The order of the low levels of BeH₃⁵⁺ (line with spacings R, 2R/3 and R, R = 1.25 bohr)

Two electrons move in the continuum around fixed nuclei: H(1), Be, H(2) and H(3) lie on a line in that order, with spacings R, 2R/3 and R, where R = 1.25. In atomic units Ĥ = h₁ + h₂ + 1/r₁₂, with h = −∇²/2 − 1/r_H(1) − 4/r_Be − 1/r_H(2) − 1/r_H(3). Energies omit the nuclear repulsion, 4/0.8333 + 1/1.25 + 4/1.25 + 1/2.0833 + 4/2.0833 + 1/3.3333 ≈ 11.500. The point group is C∞v, of whose rotations about the z axis only multiples of 45° are used to sort the states. Levels are numbered 1¹Σ⁺, 2¹Σ⁺, … in each sector. How much of their order can be proved?

Bounds are rounded outwards (lower ones down, upper ones up). Gaps come from the printed numbers.

The states of h below −1.17 are counted by the eigenvalues above 1 of its Birman–Schwinger kernel. Expanding that in 2024 Sturmians, with a bound on the rest, shows that eigenvalue number 31 is at most 0.963, so there are only 30: 10×σ + 6×π + 3×δ + φ. Gaussian orbitals |i⟩ approximate those, and 6×σ + 3×π + δ more allow for correlation. Bounds on their residuals prove h ≥ Σ eᵢ|i⟩⟨i| − 1.17(1 − P), where P projects on all 44. These are the main ones used below, with their radius about the centre of charge, their mean inverse distance from each kind of centre (which shows where they sit) and their e:

orbital | √⟨r²⟩ | ⟨1/r_H(1)⟩ | ⟨1/r_Be⟩ | ⟨1/r_H(2)⟩ | ⟨1/r_H(3)⟩ | e
1σ | 0.485 | 0.79 | 4.00 | 1.23 | 0.49 | −10.493
2σ | 1.06 | 0.68 | 1.18 | 1.68 | 0.73 | −4.804
3σ | 1.47 | 1.21 | 1.14 | 0.69 | 0.44 | −4.066
1π | 1.16 | 0.66 | 1.15 | 0.89 | 0.47 | −3.940
4σ | 1.9 | 0.44 | 0.72 | 0.77 | 1.18 | −2.899
5σ | 2.0 | 0.79 | 0.69 | 0.84 | 0.52 | −2.598
2π | 1.9 | 0.56 | 0.64 | 0.67 | 0.54 | −2.451
1δ | 2.0 | 0.48 | 0.61 | 0.56 | 0.40 | −2.191
3π | 2.5 | 0.47 | 0.60 | 0.51 | 0.37 | −2.078
6σ | 2.7 | 0.61 | 0.61 | 0.42 | 0.30 | −2.041

Without repulsion a configuration has its bare energy, the sum of its e. A state with an electron outside P is only known to lie above −10.493 − 1.17 = −11.663, a ceiling on every bound from these orbitals. Bazley's projection restores part of the repulsion: by Cauchy–Schwarz, 1/r₁₂ is at least the operator that is (Q r₁₂ Q)⁻¹ on a set Q of configurations and 0 elsewhere, so that replacement lowers every level. Here Q holds all 1936 products, and the true Ĥ in the same space gives upper bounds (26 s). Each gap is relative to the level's distance below the one-electron ion at −10.489.

level | leading configuration (uncertified) | its bare energy | lower | upper | gap
1¹Σ⁺ | (1σ)² 98% | −10.493 − 10.493 = −20.986 | −18.817 | −18.622 | 2.4%
1³Σ⁺ | 1σ 2σ 97% | −10.493 − 4.804 = −15.297 | −14.350 | −14.331 | 0.49%
2¹Σ⁺ | 1σ 2σ 95% | −10.493 − 4.804 = −15.297 | −14.219 | −14.174 | 1.2%
2³Σ⁺ | 1σ 3σ 98% | −10.493 − 4.066 = −14.559 | −13.744 | −13.728 | 0.49%
3¹Σ⁺ | 1σ 3σ 94% | −10.493 − 4.066 = −14.559 | −13.621 | −13.569 | 1.7%
1³Π | 1σ 1π 97% | −10.493 − 3.940 = −14.433 | −13.483 | −13.465 | 0.60%
1¹Π | 1σ 1π 94% | −10.493 − 3.940 = −14.433 | −13.385 | −13.346 | 1.4%
3³Σ⁺ | 1σ 4σ 96% | −10.493 − 2.899 = −13.392 | −12.791 | −12.773 | 0.79%
4¹Σ⁺ | 1σ 4σ 92% | −10.493 − 2.899 = −13.392 | −12.735 | −12.696 | 1.8%
4³Σ⁺ | 1σ 5σ 94% | −10.493 − 2.598 = −13.091 | −12.470 | −12.452 | 0.92%
5¹Σ⁺ | 1σ 5σ 93% | −10.493 − 2.598 = −13.091 | −12.447 | −12.419 | 1.5%
2³Π | 1σ 2π 96% | −10.493 − 2.451 = −12.944 | −12.357 | −12.341 | 0.86%
2¹Π | 1σ 2π 95% | −10.493 − 2.451 = −12.944 | −12.352 | −12.334 | 0.98%
1³Δ | 1σ 1δ 95% | −10.493 − 2.191 = −12.684 | −12.130 | −12.114 | 0.98%
1¹Δ | 1σ 1δ 95% | −10.493 − 2.191 = −12.684 | −12.129 | −12.112 | 1.0%
5³Σ⁺ | 1σ 6σ 93% | −10.493 − 2.041 = −12.534 | −12.058 | −12.039 | 1.2%
3³Π | 1σ 3π 92% | −10.493 − 2.078 = −12.571 | −12.056 | −12.037 | 1.2%

The same calculation puts every other level at −12.022 or above, so exactly 5·1 + 3·2 + 5·3 + 4·6 = 50 states lie lower, counting each level's spin and spatial degeneracy. The proved order is 1¹Σ⁺ < 1³Σ⁺ < 2¹Σ⁺ < 2³Σ⁺ < 3¹Σ⁺ < 1³Π < 1¹Π < 3³Σ⁺ < 4¹Σ⁺ < 4³Σ⁺ < 5¹Σ⁺ < {2³Π, 2¹Π} < {1³Δ, 1¹Δ} < {5³Σ⁺, 3³Π}, with overlapping enclosures in braces.

Separate Temple–Lehmann bounds with correlated Gaussians narrow 1¹Σ⁺ to [−18.63343255, −18.63342589], 1³Σ⁺ to [−14.334339, −14.333671] and 1³Π to [−13.467654, −13.467174].

Where one configuration makes up at least half of both a triplet and a singlet of the same symmetry, the best of these enclosures test Hund's rule. The means are those of the pure configuration in each spin:

configuration | levels | ⟨r₁₂⟩ | ⟨1/r₁₂⟩ | singlet − triplet | lower level
1σ 2σ | 1³Σ⁺, 2¹Σ⁺ | 1.18, 1.08 | 1.00, 1.23 | [0.114671, 0.160339] | triplet
1σ 3σ | 2³Σ⁺, 3¹Σ⁺ | 1.36, 1.33 | 0.855, 1.06 | [0.107, 0.175] | triplet
1σ 1π | 1³Π, 1¹Π | 1.18, 1.09 | 1.02, 1.20 | [0.082174, 0.121654] | triplet
1σ 4σ | 3³Σ⁺, 4¹Σ⁺ | 1.92, 1.91 | 0.632, 0.702 | [0.038, 0.095] | triplet
1σ 5σ | 4³Σ⁺, 5¹Σ⁺ | 1.87, 1.86 | 0.659, 0.703 | [0.005, 0.051] | triplet
1σ 2π | 2³Π, 2¹Π | 1.84, 1.84 | 0.632, 0.644 | [−0.011, 0.023] | undecided
1σ 1δ | 1³Δ, 1¹Δ | 1.93, 1.93 | 0.602, 0.609 | [−0.015, 0.018] | undecided